3-state Potts model on the triangular bilayer, with J₁, J₁′, J₂, J₃ and J₄

The infinite triangular bilayer consists of the integer points (x, y, z) with z = 0 or 1, with metric R² = x² + xy + y² + z². Each site has one of 3 colours s, and H = Σ J δ(sᵢ, sⱼ), counting each pair once, with couplings labelled by symmetry class.

class | R² | example | pairs per site
1 | 1 | (0,0,0) to (1,0,0), Δz = 0 | 3
1′ | 1 | (0,0,0) to (0,0,1), Δz = ±1 | 1/2
2 | 2 | (0,0,0) to (1,0,1) | 3
3 | 3 | (0,0,0) to (1,1,0) | 3
4 | 4 | (0,0,0) to (2,0,0), Δz = 0 | 3

Bound the ground-state energy per site, E₀, for (J₁, J₁′, J₂, J₃, J₄) = (−8, −4, 4, 3, 2), (3, −1, 3, 3, 1), (6, 4, 1, 2, 1) and (6, 6, 4, 3, 3).

With spatial averages P = ⟨δ(sᵢ, sⱼ)⟩, the energy per site is E = 3J₁P₁ + (1/2)J₁′P₁′ + 3J₂P₂ + 3J₃P₃ + 3J₄P₄. An inequality that holds in every state of a small cluster can be averaged over all the cluster's symmetry images. That makes it a linear constraint on these moments in any configuration, periodic or not. Below, a, b, c, … are the values on a cluster's sites, in order, and brackets give the classes of their pairs. Each step adds a constraint that the last optimum violates, and minimizes E again. The steps were picked from a wider search, with the final certificate known.

For (−8, −4, 4, 3, 2), E = −24P₁ − 2P₁′ + 12P₂ + 9P₃ + 6P₄. Term by term, E ≥ −26 at the moments (P₁, P₁′, P₂, P₃, P₄) = (1, 1, 0, 0, 0).
On the triangle a (0,0,0), b (1,0,0), c (1,1,0) [ab, bc in class 1; ac in 3], weights 1, −1, 1 give ⟨Σ N²⟩ = 3 − 4P₁ + 2P₃ ≥ 1, or L₁ = 1 − 2P₁ + P₃ ≥ 0. Here N is the total weight of the sites of one colour, and 3 integers with a given sum have the least Σ N² when as equal as possible. It was −1 at the last optimum; now linear programming gives E ≥ −17 at (1, 1, 0, 1, 0).
On the straight row a (0,0,0), b (1,0,0), c (2,0,0) [ab, bc in 1; ac in 4], weights 1, −1, 1 give ⟨Σ N²⟩ = 3 − 4P₁ + 2P₄ ≥ 1, or L₂ = 1 − 2P₁ + P₄ ≥ 0. It was −1; now E ≥ −14 at (1/2, 1, 0, 0, 0).
On (0,0,0), (1,0,0), (0,0,1) [ab in 1; ac in 1′; bc in 2], weights −1, 1, 1 give ⟨Σ N²⟩ = 3 − 2P₁ − 2P₁′ + 2P₂ ≥ 1, or L₃ = 1 − P₁ − P₁′ + P₂ ≥ 0. It was −1/2; now E ≥ −13 at (1/2, 1/2, 0, 0, 0).
On the centred triangle a (1,−1,0), b (−1,0,0), c (0,0,0), d (0,1,0) [ac, bc, cd in 1; ab, ad, bd in 3], weights 1, 1, −1, 1 give ⟨Σ N²⟩ = 4 − 6P₁ + 6P₃ ≥ 1+1, or L₄ = 1 − 3P₁ + 3P₃ ≥ 0. It was −1/2; now E ≥ −35/3 at (2/3, 1/3, 0, 1/3, 1/3).
On the tetrahedron a (−1,0,0), b (0,0,0), c (0,1,0), d (0,0,1) [ab, bc in 1; bd in 1′; ad, cd in 2; ac in 3], weights 1, −1, 1, 1 give ⟨Σ N²⟩ = 4 − 4P₁ − 2P₁′ + 4P₂ + 2P₃ ≥ 1+1, or L₅ = 1 − 2P₁ − P₁′ + 2P₂ + P₃ ≥ 0. It was −1/3; now E ≥ −11 at (2/3, 0, 0, 1/3, 1/3).
The certificate is E + 11 = L₁ + 6L₂ + 2L₄ + 2L₅ + 8P₂, in which no term is negative. From above, a search of periodic cells suggests colour 1 where y + 3z ≡ 0, 1 mod 6; colour 2 for 2, 3; otherwise colour 3 (12-site cell). Per cell 24 of 36, 0 of 6, 0 of 36, 12 of 36 and 12 of 36 pairs are alike, which matches the optimum, so E₀ = −11.
Relative to the ordering energy (a uniformly random configuration’s energy minus this one’s), 1/3 + 11 = 34/3, the gap went 132%, 53%, 26%, 18%, 5.9%, 0, and dropping one constraint reopens it to 35% (L₂), 8.8% (L₄) or 5.9% (L₅). Dropping just L₁ costs nothing. For general couplings the multipliers are (J₁′ − 6J₁ − 6J₃ − 12J₄)/2 on L₁, 3J₄ on L₂, J₁ + 2J₃ + 2J₄ on L₄, −J₁′/2 on L₅ and J₁′ + 3J₂ on P₂. Varying J₃ alone, the proof holds for 2 ≤ J₃ ≤ 10/3. Below 2 the structure is beaten by colour 1 where z ≡ 0 mod 2; otherwise colour 2 (2-site cell), with moments (1, 0, 0, 1, 1).

For (3, −1, 3, 3, 1), E = 9P₁ − (1/2)P₁′ + 9P₂ + 9P₃ + 3P₄. With L₁ to L₅, E ≥ −1/2 at (0, 1, 0, 0, 0).
On the tetrahedron a (1,−1,0), b (−1,0,0), c (0,1,0), d (0,0,1) [ad, bd, cd in 2; ab, ac, bc in 3], unit weights give ⟨Σ N²⟩ = 4 + 6P₂ + 6P₃ ≥ 4+1+1, or L₆ = −1 + 3P₂ + 3P₃ ≥ 0. It was −1; now E ≥ 5/2 at (0, 1, 0, 1/3, 0).
On the rhombus a (0,0,0), b (1,0,0), c (0,1,0), d (1,1,0) [ab, ac, bc, bd, cd in 1; ad in 3], unit weights give ⟨Σ N²⟩ = 4 + 10P₁ + 2P₃ ≥ 4+1+1, or L₇ = −1 + 5P₁ + P₃ ≥ 0. It was −2/3; now E ≥ 113/30 at (2/15, 13/15, 0, 1/3, 0).
On a (0,0,0), b (1,0,0), c (2,0,0), d (0,2,0) [ab, bc in 1; bd in 3; ac, ad, cd in 4], unit weights give ⟨Σ N²⟩ = 4 + 4P₁ + 2P₃ + 6P₄ ≥ 4+1+1, or L₈ = −1 + 2P₁ + P₃ + 3P₄ ≥ 0. It was −2/5; now E ≥ 25/6 at (2/15, 13/15, 0, 1/3, 2/15).
On the tetrahedron a (0,0,0), b (1,1,0), c (1,0,1), d (0,1,1) [cd in 1; ac, ad, bc, bd in 2; ab in 3], unit weights give ⟨Σ N²⟩ = 4 + 2P₁ + 8P₂ + 2P₃ ≥ 4+1+1, or L₉ = −1 + P₁ + 4P₂ + P₃ ≥ 0. It was −8/15; now E ≥ 9/2 at (1/6, 1, 1/6, 1/6, 1/6).
On a (1,−1,0), b (0,0,0), c (2,0,0), d (0,1,0), e (1,0,1) [ab, bd in 1; ae, be, ce, de in 2; ac, ad, cd in 3; bc in 4], unit weights give ⟨Σ N²⟩ = 5 + 4P₁ + 8P₂ + 6P₃ + 2P₄ ≥ 4+4+1, or L₁₀ = −2 + 2P₁ + 4P₂ + 3P₃ + P₄ ≥ 0. It was −1/3; now E ≥ 101/20 at (1/5, 1, 7/20, 0, 1/5).
On a (1,−1,0), b (0,0,0), c (1,0,0), d (2,0,0), e (0,1,0) [ab, ac, bc, be, cd, ce in 1; ad, ae, de in 3; bd in 4], unit weights give ⟨Σ N²⟩ = 5 + 12P₁ + 6P₃ + 2P₄ ≥ 4+4+1, or L₁₁ = −2 + 6P₁ + 3P₃ + P₄ ≥ 0. It was −3/5; now E ≥ 11/2 at (1/8, 1, 1/8, 3/8, 1/8).
On the centred hexagon a (1,0,0), b (2,0,0), c (0,1,0), d (1,1,0), e (2,1,0), f (0,2,0), g (1,2,0) [ab, ac, ad, bd, be, cd, cf, de, df, dg, eg, fg in 1; ae, af, bc, bg, cg, ef in 3; ag, bf, ce in 4], unit weights give ⟨Σ N²⟩ = 7 + 24P₁ + 12P₃ + 6P₄ ≥ 9+4+4, or L₁₂ = −5 + 12P₁ + 6P₃ + 3P₄ ≥ 0. It was −7/8; now E ≥ 311/54 at (2/9, 25/27, 4/27, 5/27, 11/27).
On a (1,0,0), b (2,0,0), c (0,1,0), d (2,1,0), e (0,2,0), f (1,2,0), g (1,1,1) [ab, ac, bd, ce, df, ef in 1; ag, bg, cg, dg, eg, fg in 2; ad, ae, bc, bf, cf, de in 3; af, be, cd in 4], weights 1, 1, 1, 1, 1, 1, 2 give ⟨Σ N²⟩ = 10 + 12P₁ + 24P₂ + 12P₃ + 6P₄ ≥ 9+9+4, or L₁₃ = −2 + 2P₁ + 4P₂ + 2P₃ + P₄ ≥ 0. It was −5/27; now E ≥ 6 at (1/6, 1, 1/6, 1/6, 2/3).
The certificate is E − 6 = L₆ + (1/2)L₁₂ + (3/2)L₁₃ + (1/2)(1 − P₁′). Take colour 1 where 5x − y ≡ 0, 1, 3, 10 mod 12; colour 2 for 6, 8, 9, 11; otherwise colour 3 (24-site cell). Per cell 12 of 72, 12 of 12, 12 of 72, 12 of 72 and 48 of 72 pairs are alike, which matches the optimum, so E₀ = 6.
Relative to the ordering energy, 59/6 − 6 = 23/6, the gap went 170%, 91%, 58%, 48%, 39%, 25%, 13%, 6.3%, 0, and dropping one constraint reopens it to 10% (L₆), 11% (L₁₂) or 6.3% (L₁₃). The simpler choice of colour 1 where 2x − y ≡ 0, 1 mod 6; colour 2 for 3, 5; otherwise colour 3 (12-site cell) has moments (1/6, 1, 1/6, 2/9, 5/9), so the certificate's nonzero term is L₆ = 1/6, and it lies 1/6 above the lower bound.

For (6, 4, 1, 2, 1), E = 18P₁ + 2P₁′ + 3P₂ + 6P₃ + 3P₄. With L₁ to L₁₃, E ≥ 23/4 at (1/15, 0, 7/60, 2/3, 1/15).
On the tetrahedron a (0,0,0), b (0,1,0), c (0,0,1), d (1,0,1) [ab, cd in 1; ac in 1′; ad, bc, bd in 2], unit weights give ⟨Σ N²⟩ = 4 + 4P₁ + 2P₁′ + 6P₂ ≥ 4+1+1, or L₁₄ = −1 + 2P₁ + P₁′ + 3P₂ ≥ 0. It was −31/60; now E ≥ 94/15 at (1/15, 0, 13/45, 2/3, 1/15).
On the square a (0,0,0), b (1,0,0), c (0,0,1), d (1,0,1) [ab, cd in 1; ac, bd in 1′; ad, bc in 2], unit weights give ⟨Σ N²⟩ = 4 + 4P₁ + 4P₁′ + 4P₂ ≥ 4+1+1, or L₁₅ = −1 + 2P₁ + 2P₁′ + 2P₂ ≥ 0. It was −13/45; now E ≥ 389/60 at (1/15, 13/60, 13/60, 2/3, 1/15).
On a (0,0,0), b (1,0,0), c (0,1,0), d (0,0,1), e (1,0,1) [ab, ac, bc, de in 1; ad, be in 1′; ae, bd, cd, ce in 2], unit weights give ⟨Σ N²⟩ = 5 + 8P₁ + 4P₁′ + 8P₂ ≥ 4+4+1, or L₁₆ = −1 + 2P₁ + P₁′ + 2P₂ ≥ 0. It was −13/60; now E ≥ 67/10 at (1/15, 0, 13/30, 2/3, 1/15).
On the sites of L₁₂, weights 1, 1, 1, 2, 1, 1, 1 give ⟨Σ N²⟩ = 10 + 36P₁ + 12P₃ + 6P₄ ≥ 9+9+4, or L₁₇ = −2 + 6P₁ + 2P₃ + P₄ ≥ 0. It was −1/5; now E ≥ 7 at (1/6, 0, 1/3, 1/6, 2/3).
The certificate is E − 7 = (1/2)L₁₂ + (3/2)L₁₆ + (3/2)L₁₇ + (1/2)P₁′. Take colour 1 where 4x − y + 6z ≡ 0, 1, 3, 10 mod 12; colour 2 for 6, 8, 9, 11; otherwise colour 3 (24-site cell). Per cell 12 of 72, 0 of 12, 24 of 72, 24 of 72 and 24 of 72 pairs are alike, and the moments are (1/6, 0, 1/3, 1/3, 1/3), so E₀ = 7.
Relative to the ordering energy, 32/3 − 7 = 11/3, the gap went 34%, 20%, 14%, 8.2%, 0, and dropping one constraint reopens it to 6.8% (L₁₂), 4.5% (L₁₆) or 8.2% (L₁₇). The simpler choice of colour 1 at (0,0,0), (0,2,0), (0,1,1), (1,1,1); colour 2 at (0,1,0), (1,1,0), (1,0,1), (0,3,1); otherwise colour 3, with periods (2,−2,0), (1,2,0) (12-site cell) has moments (1/6, 0, 5/12, 2/9, 5/9), so the certificate's nonzero term is L₁₆ = 1/6, and it lies (3/2)·(1/6) = 1/4 above the lower bound.

For (6, 6, 4, 3, 3), E = 18P₁ + 3P₁′ + 12P₂ + 9P₃ + 9P₄. With L₁ to L₁₇, E ≥ 157/15 at (5/18, 0, 2/9, 11/45, 1/15).
On a (0,−1,0), b (1,−1,0), c (−1,0,0), d (0,0,0), e (1,0,0), f (−1,1,0), g (0,1,0), k (0,0,1) [ab, ac, ad, bd, be, cd, cf, de, df, dg, eg, fg in 1; dk in 1′; ak, bk, ck, ek, fk, gk in 2; ae, af, bc, bg, cg, ef in 3; ag, bf, ce in 4], unit weights give ⟨Σ N²⟩ = 8 + 24P₁ + 2P₁′ + 12P₂ + 12P₃ + 6P₄ ≥ 9+9+4, or L₁₈ = −7 + 12P₁ + P₁′ + 6P₂ + 6P₃ + 3P₄ ≥ 0. It was −2/3; now E ≥ 11 at (1/3, 0, 1/6, 1/3, 0).
The certificate is E − 11 = (3/4)L₁₃ + (3/4)L₁₆ + (5/4)L₁₈ + P₁′ + (9/2)P₄. Take colour 1 where x − y + 3z ≡ 0, 1 mod 6; colour 2 for 2, 3; otherwise colour 3 (12-site cell). Per cell 12 of 36, 0 of 6, 6 of 36, 12 of 36 and 0 of 36 pairs are alike, which matches the optimum, so E₀ = 11.
Relative to the ordering energy, 17 − 11 = 6, the gap went 8.9%, 0, and dropping one constraint reopens it to 3.3% (L₁₃) or 8.9% (L₁₈). Dropping just L₁₆ costs nothing. For general couplings the multipliers are (3J₂ + 3J₃ − 3J₁)/4 on L₁₃, (3J₁ + 3J₂ − 9J₃)/4 on L₁₆, (J₁ − J₂ + J₃)/4 on L₁₈, (J₁′ + 4J₃ − 2J₁ − J₂)/2 on P₁′ and (6J₄ − 3J₃)/2 on P₄. Varying J₄ alone, the proof holds for J₄ ≥ 3/2.

The searches whose results were kept took 0.5 s.